Magnetization steps of spins 1 on a singly bridged pair of tetrahedra

All 8 sites have spin s = 1. H = Σ J Sᵢ·Sⱼ over 13 bonds:
J = 1 on 1–2, 1–3, 1–4, 2–3, 2–4, 3–4, 4–5, 5–6, 5–7, 5–8, 6–7, 6–8, 7–8
Bound the lowest energy E(S) of each total spin. With M the total Sᶻ, which M are provably the ground state's in H − hM?

Bounds on E(S) are rounded outwards (lower ones down, upper ones up), and the largest ε is rounded up. Gaps, steps and percentages come from the printed numbers.

The polarized state has E(8) = 13×1 = 13. A magnon Σ uᵢS⁻ᵢ lowers this by ε if εuᵢ = Σⱼ J sⱼ(uᵢ − uⱼ). Here Σⱼ J sⱼ is 3 on {1,2,3,6,7,8} and 4 on {4,5}, which leads to ε(ε − 4)⁵(ε² − 6ε + 2) = 0. The largest ε is the top root of ε² − 6ε + 2, just under 5.6458. With each spin split into 2s spins 1/2, magnons are bosons whose hard cores and SᶻSᶻ repulsion (J > 0) only raise the energy, so E(8 − k) ≥ 13 − 5.6458k, and ε is the saturation field.

For S = 6, split H − 3M into solvable pieces, whose minima add up to a lower bound. S(A) sums the spins on the sites A, and a ⊗ b → c gives the sizes of two spins and of their sum. M′ is a piece's own M:
  S₄·S₅ is least at 1 ⊗ 1 → 0: −2
  0.5 S(1,2,3,4)² − 3M′ is least at spin 2: 0.5×6 − 3×2 = −3; likewise S(5,6,7,8)²
The pieces' fields total 3 on every site. Subtract the squares' s(s+1) terms, 8. The sum is −2 − 2×3 − 8 = −16, so at M = S, E(S) ≥ −16 + 3S.

A moment bound minimizes ⟨H⟩ requiring only ⟨O†O⟩ ≥ 0 for spin polynomials O of a given degree (at degree 3, scalars and vectors on connected sites), and that S² acts as S(S+1) in the moments used. From degree 2 it also uses two facts about a sector's lowest state: ⟨[H, Sᵢ·Sⱼ×Sₖ]⟩ = 0, and ⟨[O, [H, O]]⟩ ≥ 0 for O = Σ c Sᵢ·Sⱼ. At S = 6 the sizes are 5 (<0.1 s), 37 (<0.1 s) and 95 (<0.1 s) moments. Certified bounds on E(S), with the pieces retuned for each S:
S | multiplets | magnons ≥ | pieces ≥ | degree 1 ≥ | degree 2 ≥ | degree 3 ≥ | trial ≤
7 | 7 | 7.354 | 7.000 | 3.999 | 7.303 | 7.354 | 7.355
6 | 28 | 1.708 | 2.000 | 0.499 | 2.746 | 2.893 | 2.897
5 | 76 | −3.938 | −1.000 | −2.501 | −0.617 | −0.439 | −0.395
4 | 154 | −9.584 | −4.000 | −5.001 | −3.303 | −3.160 | −3.119
3 | 238 | −15.229 | −6.000 | −7.001 | −5.471 | −5.350 | −5.272
2 | 280 | −20.875 | −8.000 | −8.501 | −7.114 | −7.019 | −6.999
1 | 232 | −26.521 | −9.000 | −9.501 | −8.222 | −8.156 | −8.136
0 | 91 | −32.167 | −10.000 | −10.001 | −8.770 | −8.695 | −8.645

Relative to the spectrum's width, about 13 + 8.645 = 21.645, the worst gaps to the trial energies are 109% for magnons (at S = 0), 6.3% for pieces (at S = 0), 16% for degree 1 (at S = 7), 1.0% for degree 2 (at S = 5) and 0.36% for degree 3 (at S = 3).

M = S is lowest wherever its trial energy − hS is below the lower bound − hS′ of every other spin S′. That proves these steps below saturation:
  M = 0 between h = 0 and −8.156 + 8.645 = 0.489
  M = 1 between h = −8.136 + 8.695 = 0.559 and −7.019 + 8.136 = 1.117
  M = 2 between h = −6.999 + 8.156 = 1.157 and −5.35 + 6.999 = 1.649
  M = 3 between h = −5.272 + 7.019 = 1.747 and −3.16 + 5.272 = 2.112
  M = 4 between h = −3.119 + 5.35 = 2.231 and −0.439 + 3.119 = 2.68
  M = 5 between h = −0.395 + 3.16 = 2.765 and 2.893 + 0.395 = 3.288
  M = 6 between h = 2.897 + 0.439 = 3.336 and 7.354 − 2.897 = 4.457
  M = 7 between h = 7.355 − 2.893 = 4.462 and 13 − 7.355 = 5.645
The widest of these, at 7/8 of the full M, spans 21% of the saturation field.